The bottom of a frustrated band on an infinite decorated chain of four sites per cell

The operator cᵢ† puts a particle on site i. H is the sum of h over all shifts of the site numbers by multiples of 4. Enclose the lowest one-particle energy E₀ for
  (a) h = (2c₁†c₂ + 2c₁†c₄ + c₁†c₅ + 2c₂†c₃ + c₄†c₅ + c₄†c₆ + 2c₄†c₈ + h.c.) + c₁†c₁ + c₂†c₂ + 2c₃†c₃
  (b) h = (2c₁†c₂ − 2c₁†c₄ − 2c₁†c₅ + c₂†c₃ + c₄†c₅ − 2c₄†c₆ + c₄†c₈ + h.c.) + 2c₁†c₁ + 2c₂†c₂ − c₃†c₃ + 2c₄†c₄
  (c) h = (c₁†c₂ + c₁†c₄ + c₁†c₅ − 2c₂†c₃ + c₄†c₅ + c₄†c₆ − 2c₄†c₈ + h.c.) + 2c₂†c₂ + 2c₃†c₃ + c₄†c₄
  (d) h = (−c₁†c₂ − c₁†c₄ + c₁†c₅ − c₂†c₃ − c₄†c₅ − c₄†c₆ − c₄†c₈ + h.c.)

Bounds are rounded outwards (lower ones down, upper ones up). Percentages come from the rounded numbers as printed.

(a) For amplitudes that gain a phase z = exp(ik) per cell, H becomes
  [1 + z + z⁻¹, 2, 0, 2 + z⁻¹]
  [2, 1, 2, z⁻¹]
  [0, 2, 2, 0]
  [2 + z, z, 0, 2z + 2z⁻¹]
Making every hopping negative can only lower E₀, as replacing ψ by |ψ| shows. The least ratio Hψ/ψ of any positive ψ is then a lower bound (Barta). With all hoppings negative and z = 1, (5, 3, 1, 7) goes to (−32, −16, −4, −46), so E₀ ≥ −46/7 ≥ −6.58.

With the true signs, and x = cos k in [−1, 1], the leading minors of H + 4.9 are
  2x + 5.9 ≥ 3.9, least at x = −1
  11.8x + 30.81 ≥ 19.01, least at x = −1
  73.42x + 188.989 ≥ 115.569, least at x = −1
  293.68x² + 1010.274x + 729.3861 ≥ 12.7921, least at x = −1
The last is never negative and the others are positive, so by Sylvester's criterion E₀ ≥ −4.9. But det(H + 4.8) = 283.52x² + 952.672x + 666.6496 is −2.5024 at x = −1, so a level lies below −4.8.

Hence −4.9 ≤ E₀ ≤ −4.8, a gap of 1.7% of the upper bound's depth below the spectrum's mean (at 1). Numerically (uncertified) E₀ ≈ −4.8172, so the lower bound has 83% of the slack.

(b) Now H(z) is
  [2 − 2z − 2z⁻¹, 2, 0, −2 + z⁻¹]
  [2, 2, 1, −2z⁻¹]
  [0, 1, −1, 0]
  [−2 + z, −2z, 0, 2 + z + z⁻¹]
With all hoppings negative and z = 1, (8, 4, 1, 6) goes to (−42, −21, −5, −32), so E₀ ≥ −16/3 ≥ −5.34.

With the true signs, the leading minors of H + 3 are
  −4x + 5 ≥ 1, least at x = 1
  −20x + 21 ≥ 1, least at x = 1
  −36x + 37 ≥ 1, least at x = 1
  −72x² − 6x + 84 ≥ 6, least at x = 1
So E₀ ≥ −3. But det(H + 2.9) = −66.48x² − 2.598x + 68.2931 is −0.7849 at x = 1, so a level lies below −2.9.

Hence −3 ≤ E₀ ≤ −2.9, a gap of 2.4% of the upper bound's depth below the spectrum's mean (at 5/4). Numerically E₀ ≈ −2.9125, so the lower bound has 88% of the slack.

(c) Now H(z) is
  [z + z⁻¹, 1, 0, 1 + z⁻¹]
  [1, 2, −2, z⁻¹]
  [0, −2, 2, 0]
  [1 + z, z, 0, 1 − 2z − 2z⁻¹]
With all hoppings negative and z = 1, (4, 2, 1, 5) goes to (−20, −7, −2, −25), so E₀ ≥ −5.

With the true signs, the leading minors of H + 3.8 are
  2x + 3.8 ≥ 1.8, least at x = −1
  11.6x + 21.04 ≥ 9.44, least at x = −1
  59.28x + 106.832 ≥ 47.552, least at x = −1
  −237.12x² − 202.064x + 443.0736 ≥ 3.8896, least at x = 1
So E₀ ≥ −3.8. But det(H + 3.7) = −227.92x² − 188.026x + 401.9811 is −13.9649 at x = 1, so a level lies below −3.7.

Hence −3.8 ≤ E₀ ≤ −3.7, a gap of 2.0% of the upper bound's depth below the spectrum's mean (at 5/4). Numerically E₀ ≈ −3.7792, so the upper bound has 79% of the slack.

(d) Now H(z) is
  [z + z⁻¹, −1, 0, −1 − z⁻¹]
  [−1, 0, −1, −z⁻¹]
  [0, −1, 0, 0]
  [−1 − z, −z, 0, −z − z⁻¹]
With all hoppings negative and z = 1, (4, 2, 1, 4) goes to (−18, −9, −2, −18), so E₀ ≥ −9/2 = −4.5.

With the true signs, the leading minors of H + 3.4 are
  2x + 3.4 ≥ 1.4, least at x = −1
  6.8x + 10.56 ≥ 3.76, least at x = −1
  21.12x + 32.504 ≥ 11.384, least at x = −1
  −42.24x² − 27.92x + 71.0336 ≥ 0.8736, least at x = 1
So E₀ ≥ −3.4. But det(H + 3.3) = −39.56x² − 26.38x + 59.5421 is −6.3979 at x = 1, so a level lies below −3.3.

Hence −3.4 ≤ E₀ ≤ −3.3, a gap of 3.0% of the upper bound's depth below the spectrum's mean (at 0). Numerically E₀ ≈ −3.3888, so the upper bound has 89% of the slack.